Weighted clusters for the spin-1/2 Heisenberg model in a field on the doubly decorated square lattice, J = (1, 1), h = 1.2

Spins 1/2 sit on the infinite square lattice with two extra sites in a row on every bond. Its 2D cell has five sites (A, B1 to B4), and B2(−1,0) is B2 shifted by (−1,0) cells. Each cell's six bonds form two symmetry classes:
class 1, J₁ = 1: A–B1, A–B2, A–B3, A–B4 (making four-arm stars)
class 2, J₂ = 1: B1–B2(−1,0), B3–B4(0,−1) (making dimers)
H = Σ J Sᵢ·Sⱼ − h Σ Sᶻᵢ counts each bond once, with h = 1.2 and ħ = 1. Bound the ground-state energy per site, e.

Bounds are rounded outwards (lower ones down, upper ones up), and the levels in the term-by-term sum down. Unless stated otherwise, gaps and percentages come from the printed numbers.

Let c₁, c₂ be the means of ⟨S·S⟩ over each class and m(A), m(B) those of ⟨Sᶻ⟩ over each letter's sites. Then e = 0.8 c₁ + 0.4 c₂ − 0.24 m(A) − 0.96 m(B). Let each bond take the field 0.3 |J| from an A site and 0.6 |J| from a B site. One bond splits by its total Sᶻ, with levels −0.25 ± √0.2725, −0.2, 0.7 in class 1; −0.75, 0.25, −0.35, 0.85 in class 2. Term by term, e ≥ −(4/5) × 0.7721 − (2/5) × 0.75 > −0.9177.

Any state bounds e from above. These repeat a unit along the given cell vectors, perhaps with commuting or disjoint gates on top, so that interval arithmetic can evaluate them on the infinite lattice.
optimized unit | repeated by | e ≤
ten unentangled spins | (1,1) (1,−1) | −0.4831
ten spins with 12 commuting gates exp(−iθSᶻSᶻ), one a bond, in local axes | (1,1) (1,−1) | −0.5692
one 10-site cluster | (1,1) (1,−1) | −0.5626
one 14-site and one 6-site cluster joined by four 4-site and one 2-site gate | (2,0) (0,2) | −0.5862

For Anderson's cluster bound, spread one cell's total couplings, 4 for c₁, 2 for c₂, −1.2 for m(A) and −4.8 for m(B), over the matching terms in a cluster, to make an operator W. Averaged over its symmetry copies, ⟨W⟩ = 5e in the ground state, so e ≥ λ/5 for its lowest eigenvalue λ. The weights can be tuned, and other terms added with weights that cancel over equivalent places, since neither changes that average. These are six of 43 clusters tried with tuned weights, each the best trade-off of bound and simplicity in its size range, except V, picked as a weaker contrast:
I, A with three of its four neighbours and one further site: A, B1, B3, B4, B2(−1,0)
II, A with its four neighbours and two further sites: A, B1, B2, B3, B4, B3(0,1), B4(0,−1)
III, A with its four neighbours and four further sites: A, B1, B2, B3, B4, B1(1,0), B2(−1,0), B3(0,1), B4(0,−1)
IV, a class-2 bond with its two neighbours and eight further sites: B1, B2(−1,0), A, A(−1,0), B2, B1(−1,0), B1(1,0), B2(−2,0), B3, B4, B3(−1,0), B4(−1,0)
V, a dodecagon: A, B1, B2(−1,0), A(−1,0), B3(−1,0), B4(−1,−1), A(−1,−1), B2(−1,−1), B1(0,−1), A(0,−1), B4(0,−1), B3
VI, a class-2 bond with its two neighbours and ten further sites: B1, B2(−1,0), A, A(−1,0), B2, B1(−1,0), B3, B4, B3(−1,0), B4(−1,0), B3(0,1), B4(0,−1), B3(−1,1), B4(−1,−1)

The table has certified lower bounds on e, with the number of free weights in brackets. The gap is from a row's best bound to the best trial state's energy, relative to that energy's magnitude, 0.5862.
cluster | sites | bonds by class | equal weights | tuned weights | added pair terms | added three-site terms | gap | seconds
I | 5 | 3+1 | −0.7084 | −0.6277 (3) | −0.6274 (5) | −0.6274 (6) | 7.0% | 0.2
II | 7 | 4+2 | −0.6386 | −0.5984 (3) | −0.5974 (7) | −0.5968 (14) | 1.8% | 0.8
III | 9 | 4+4 | −0.6126 | −0.5959 (1) | none free | none free | 1.7% | 1
IV | 12 | 8+3 | −0.6480 | −0.5940 (6) | −0.5914 (22) | −0.5912 (71) | 0.85% | 10
V | 12 | 8+4 | −0.6549 | none free | none free | none free | 12% | 0.8
VI | 14 | 8+5 | −0.6084 | −0.5931 (6) | −0.5896 (26) | not run | 0.58% | 15
On VI, tuned weights close 69% of the gap from −0.6084 and added pair terms 16%. The 9 sites of III beat the 12 of V by 0.059.

Number the sites of IV from 1 to 12. Each row's terms share its weight evenly.
for | terms | equal weight | mean in a ground state of that W | tuned weight
c₁ | 1–3, 2–4 | 1 | −0.422 | 1.34
c₁ | 3–5, 4–6 | 1 | −0.243 | 1.08
c₁ | 3–9, 3–10, 4–11, 4–12 | 2 | −0.284 | 1.58
c₂ | 1–2 | 2/3 | −0.302 | 1.24
c₂ | 5–7, 6–8 | 4/3 | −0.644 | 0.76
m(A) | 3, 4 | −1.2 | −0.064 | −1.2
m(B) | 1, 2 | −0.96 | 0.172 | −2.7
m(B) | 5, 6 | −0.96 | 0.035 | −1.14
m(B) | 7, 8 | −0.96 | 0.039 | −0.59
m(B) | 9, 10, 11, 12 | −1.92 | 0.409 | −0.37
Equal weights let m(B) be 0.035 on site 5 but 0.409 on the equivalent site 9. Tuning gives these two terms the weights −0.57 and −0.093, and both means become 0.365 in a mixture of the tuned W's lowest states. For total Sᶻ = 1, 2, 3, 4, 5, W's lowest levels are −2.8982, −2.9487, −2.9698, −2.9695, −2.2945, and no other sector goes below the least of them. With these rounded weights, interval Cholesky factorization proves W ≥ −2.9699, so e ≥ −0.5940.

That optimum still tells apart operators that the lattice makes equivalent. Added terms equalize the sets (a), (b) and (c) in turn, each the best of up to four tried, using three of the 16 further free weights.
set | added terms | mean just before its turn | weight
(a) | SˣSˣ + SʸSʸ on 1–11, 1–12, 2–9, 2–10 | −0.075 | 0.43
(a) | SˣSˣ + SʸSʸ on 7–9, 7–10, 8–11, 8–12 | −0.097 | −0.43
(b) | SˣSˣ + SʸSʸ on 1–4, 2–3 | 0.105 | 0.31
(b) | SˣSˣ + SʸSʸ on 3–7, 4–8 | 0.083 | −0.31
(c) | SˣSˣ + SʸSʸ on 1–5, 2–6 | 0.087 | −0.19
(c) | SˣSˣ + SʸSʸ on 9–10, 11–12 | 0.094 | 0.19
The ten earlier weights are now 1.51, 0.94, 1.55, 1.55, 0.45, −1.2, −3.59, −0.81, −0.27, −0.13. With this rounding, W ≥ −2.9598, so e ≥ −0.5920, a gain of 0.002. With unrounded weights, the three steps bring 57%, 35% and 7% of the gain (99% in all, owing to rounding). The table's −0.5914 comes from a separate certificate, with all 22 free weights tuned to seven decimals.

The best lower bound is the table's entry for VI with added pair terms, whose certificate isn't printed. So −0.5896 ≤ e ≤ −0.5862, which is 0.1031 to 0.1065 below the unentangled state's −0.4831. Diagonalizing 10 sites with periods (1,1) (1,−1) gives an uncertified −0.5903, which the lower bound rules out for the infinite lattice.
uncertified mean | optimum of cluster VI | best trial state | difference × coefficient in e
c₁ | −0.3553 | −0.3629 | −0.0061
c₂ | 0.1263 | 0.1603 | 0.0136
m(A) | −0.1869 | −0.2141 | 0.0065
m(B) | 0.4173 | 0.4285 | −0.0108
The last column adds up to 0.0032, which differs from cluster VI's gap of 0.0034 owing to rounding.

Retuning cluster IV, without added terms, at other values of h gives these bounds, beside its uncertified means:
h | e ≥ | c₁ | c₂ | m(A) | m(B)
0.45 | −0.5106 | −0.34 | −0.56 | 0.03 | 0.04
0.7 | −0.5243 | −0.33 | −0.52 | 0.05 | 0.08
0.95 | −0.5467 | −0.34 | −0.40 | 0.02 | 0.15
1.45 | −0.6663 | −0.36 | 0.12 | −0.18 | 0.41
1.7 | −0.7405 | −0.36 | 0.13 | −0.19 | 0.42
2.2 | −0.8900 | −0.35 | 0.13 | −0.18 | 0.42
Used as a trial state at another h, the original ground state has energy e + (−0.2 m(A) − 0.8 m(B))(h − 1.2), which can't be below that row's bound. Since e ≤ −0.5862, h = 2.2 gives 0.2 m(A) + 0.8 m(B) ≤ (−0.8900 + 0.5862)/(−1) ≤ 0.304 and h = 0.95 gives 0.2 m(A) + 0.8 m(B) ≥ (−0.5467 + 0.5862)/0.25 ≥ 0.158.